Testing twelve moments of five fermion modes

The c are fermion operators, and n = c†c. Does any state have these means?
  (a) ⟨n₁⟩ = 0.4, ⟨n₂⟩ = 0.74, ⟨n₄⟩ = 0.3, ⟨n₅⟩ = 0.6, ⟨n₁n₂⟩ = 0.28, ⟨n₁n₃⟩ = 0, ⟨n₁n₄⟩ = 0.16, ⟨c†₂c₄⟩ = −0.14, ⟨n₁c†₂c₄⟩ = −0.02, ⟨n₅c†₁c₂⟩ = −0.36, ⟨n₅c†₁c₃⟩ = −0.24, ⟨n₅c†₁c₄⟩ = −0.16
  (b) ⟨n₁⟩ = 0.54, ⟨n₂⟩ = 0.2, ⟨n₄⟩ = 1, ⟨n₅⟩ = 0.14, ⟨n₁n₂⟩ = 0.1, ⟨n₁n₃⟩ = 0.36, ⟨n₁n₄⟩ = 0.08, ⟨c†₂c₄⟩ = −0.12, ⟨n₁c†₂c₄⟩ = 0, ⟨n₅c†₁c₂⟩ = 0.1, ⟨n₅c†₁c₃⟩ = −0.12, ⟨n₅c†₁c₄⟩ = 0
  (c) ⟨n₁⟩ = 0.72, ⟨n₂⟩ = 0.42, ⟨n₄⟩ = 0.68, ⟨n₅⟩ = 0.28, ⟨n₁n₂⟩ = 0.32, ⟨n₁n₃⟩ = 0.64, ⟨n₁n₄⟩ = 0.5, ⟨c†₂c₄⟩ = −0.32, ⟨n₁c†₂c₄⟩ = −0.32, ⟨n₅c†₁c₂⟩ = 0.06, ⟨n₅c†₁c₃⟩ = 0.12, ⟨n₅c†₁c₄⟩ = 0.2
  (d) ⟨n₁⟩ = 0.56, ⟨n₂⟩ = 0.74, ⟨n₄⟩ = 0.1, ⟨n₅⟩ = 0.96, ⟨n₁n₂⟩ = 0.2, ⟨n₁n₃⟩ = 0.06, ⟨n₁n₄⟩ = 0, ⟨c†₂c₄⟩ = 0.06, ⟨n₁c†₂c₄⟩ = 0.26, ⟨n₅c†₁c₂⟩ = 0.16, ⟨n₅c†₁c₃⟩ = 0.26, ⟨n₅c†₁c₄⟩ = 0.18

(a) For A = x₁·c†₁c₂ + x₂·c†₁c₄ + x₃·c†₃c₁ + x₄·n₅ with real x, every state has ⟨A†A⟩ = xᵀMx ≥ 0 (the G condition). Here Mᵢⱼ is the real part of ⟨Oᵢ†Oⱼ⟩, for the operators O in A. The given means are real, so the adjoint of each operator has the same mean:
  M₁₁ = ⟨n₂⟩ − ⟨n₁n₂⟩; M₁₂ = ⟨c†₂c₄⟩ − ⟨n₁c†₂c₄⟩; M₁₃ = 0; M₁₄ = ⟨n₅c†₁c₂⟩
  M₂₂ = ⟨n₄⟩ − ⟨n₁n₄⟩; M₂₃ = 0; M₂₄ = ⟨n₅c†₁c₄⟩
  M₃₃ = ⟨n₁⟩ − ⟨n₁n₃⟩; M₃₄ = ⟨n₅c†₁c₃⟩
  M₄₄ = ⟨n₅⟩
With the given numbers, M = [[0.46, −0.12, 0, −0.36], [−0.12, 0.14, 0, −0.16], [0, 0, 0.4, −0.24], [−0.36, −0.16, −0.24, 0.6]]. No principal 2 × 2 minor is negative. Completing squares,
  50xᵀMx = (4/5)(5x₃ − 3x₄)² + (1/7)(−6x₁ + 7x₂ − 8x₄)² + (1/875)(125x₁ − 174x₄)² − (2618/125)x₄².

The squared forms are independent, so a negative coefficient makes xᵀMx negative for some x, and no state has these means. For example, A = n₅ + c†₁c₂ + c†₁c₄ demands ⟨n₂⟩ + ⟨n₄⟩ + ⟨n₅⟩ + 2⟨c†₂c₄⟩ − ⟨n₁n₂⟩ − ⟨n₁n₄⟩ − 2⟨n₁c†₂c₄⟩ + 2⟨n₅c†₁c₂⟩ + 2⟨n₅c†₁c₄⟩ ≥ 0, but 0.74 + 0.3 + 0.6 + 2·(−0.14) − 0.28 − 0.16 − 2·(−0.02) + 2·(−0.36) + 2·(−0.16) = −0.08.

(b) With the given numbers, M = [[0.1, −0.12, 0, 0.1], [−0.12, 0.92, 0, 0], [0, 0, 0.18, −0.12], [0.1, 0, −0.12, 0.14]]. Completing squares,
  50xᵀMx = (3x₃ − 2x₄)² + (1/3)(5x₁ + 3x₄)² + (2/23)(−3x₁ + 23x₂)² − (284/69)x₁².

No state has these means: A = −n₅ + c†₁c₂ − c†₃c₁ demands ⟨n₁⟩ + ⟨n₂⟩ + ⟨n₅⟩ − ⟨n₁n₂⟩ − ⟨n₁n₃⟩ − 2⟨n₅c†₁c₂⟩ + 2⟨n₅c†₁c₃⟩ ≥ 0, but 0.54 + 0.2 + 0.14 − 0.1 − 0.36 − 2·0.1 + 2·(−0.12) = −0.02.

(c) With the given numbers, M = [[0.1, 0, 0, 0.06], [0, 0.18, 0, 0.2], [0, 0, 0.08, 0.12], [0.06, 0.2, 0.12, 0.28]]. Completing squares,
  50xᵀMx = (2x₃ + 3x₄)² + (1/5)(5x₁ + 3x₄)² + (1/20)(25x₂ + 8x₄)² − (89/4)x₂².

No state has these means: A = −n₅ + c†₁c₄ + c†₃c₁ demands ⟨n₁⟩ + ⟨n₄⟩ + ⟨n₅⟩ − ⟨n₁n₃⟩ − ⟨n₁n₄⟩ − 2⟨n₅c†₁c₃⟩ − 2⟨n₅c†₁c₄⟩ ≥ 0, but 0.72 + 0.68 + 0.28 − 0.64 − 0.5 − 2·0.12 − 2·0.2 = −0.1.

(d) With the given numbers, M = [[0.54, −0.2, 0, 0.16], [−0.2, 0.1, 0, 0.18], [0, 0, 0.5, 0.26], [0.16, 0.18, 0.26, 0.96]]. Completing squares,
  50xᵀMx = (1/25)(25x₃ + 13x₄)² + (1/5)(−10x₁ + 5x₂ + 9x₄)² + (1/7)(7x₁ + 26x₄)² − (12518/175)x₄².

No state has these means: A = −n₅ + c†₁c₂ + 3c†₁c₄ demands ⟨n₂⟩ + 9⟨n₄⟩ + ⟨n₅⟩ + 6⟨c†₂c₄⟩ − ⟨n₁n₂⟩ − 9⟨n₁n₄⟩ − 6⟨n₁c†₂c₄⟩ − 2⟨n₅c†₁c₂⟩ − 6⟨n₅c†₁c₄⟩ ≥ 0, but 0.74 + 9·0.1 + 0.96 + 6·0.06 − 0.2 − 6·0.26 − 2·0.16 − 6·0.18 = −0.2.